The ground state's angular momentum in a quantum disc in a non-uniform field

The Hamiltonian H = (−i∇ − A)² − 16r² acts on the continuum disc r < 1, with ψ = 0 at r = 1. The field is B = 4 − 4r², so A_φ = 2r − r³. Which angular factor e^(imφ) has the lowest level E, and what is E?

Bounds are rounded outwards (lower ones down, upper ones up). Gaps come from the printed numbers.

The enclosed flux is Φ = 2r² − r⁴ quanta, and sector m has the potential (m − Φ)²/r² − 16r². Since 0 ≤ Φ ≤ 1, any m < 0 or m > 1 has a higher potential everywhere than the nearer of those two, and can't be lowest. Put x = r² and write the radial function as r^|m| f(x). For f > 0 obeying the boundary conditions, a sector's lowest level lies within the range of Hf/f (Barta). When its numerator and denominator are expanded in x^j(1 − x)^(n − j), with n the larger degree, Hf/f is a weighted mean of the ratios of their coefficients. Numerical solutions suggest separating the sectors at 5.

m = 0: Hf = −4x f″ − 4f′ − (12x + 4x² − x³)f.
  f = (1 − x)(5 − x²), f′ = −5 − 2x + 3x²,
  Hf/f = (20 − 24x − 20x² + 17x³ + 4x⁴ − x⁵)/(5 − x²).
The ratios are 20/5 ≈ 4.00, 76/25 ≈ 3.04, 84/49 ≈ 1.71, 13/47 ≈ 0.28, −18/22 ≈ −0.82, −4/4 ≈ −1.00, all below 5.

m = 1: Hf = −4x f″ − 8f′ − (4 + 10x + 4x² − x³)f.
  f = (1 − x)(2 − x), f′ = −3 + 2x,
  Hf/f = (16 − 16x + 2x² + 6x³ − x⁴)/(2 − x).
The ratios are 16/2 ≈ 8.00, 48/7 ≈ 6.86, 50/9 ≈ 5.56, 26/5 ≈ 5.20, 7/1 ≈ 7.00, all above 5.

So the ground state has m = 0. Polynomials fitted to flatten Hf/f about the numerical energies, checked exactly, for it and for m = 1, which lies about 4.07 higher:
degree | E ≥ | E ≤ | m = 1 level ≥ | ≤ | E's gap/splitting | seconds
3 | 2.19 | 3.16 | 6.0 | 7.9 | 0.24 | 0.02
4 | 2.33 | 2.88 | 6.57 | 6.78 | 0.14 | 0.02
6 | 2.6191 | 2.6252 | 6.6888 | 6.6913 | 0.0015 | 0.03
8 | 2.622176 | 2.622218 | 6.690023 | 6.690045 | 1.0e-5 | 0.03
11 | 2.622196862 | 2.622196880 | 6.6900337969 | 6.6900337984 | 4.4e-9 | 0.03

The candidate sectors' lowest levels are about 2.622 (m = 0) and 6.690 (m = 1). The commutator bound H ≥ B − 16r² gives only −16.

The lowest sector as B is scaled:
factor | m | lower | upper
0.3 | 0 | 2.0113 | 2.0114
0.55 | 0 | 2.1547 | 2.1548
0.85 | 0 | 2.4368 | 2.4369
1 | 0 | 2.6221 | 2.6222
1.1 | 0 | 2.7618 | 2.7619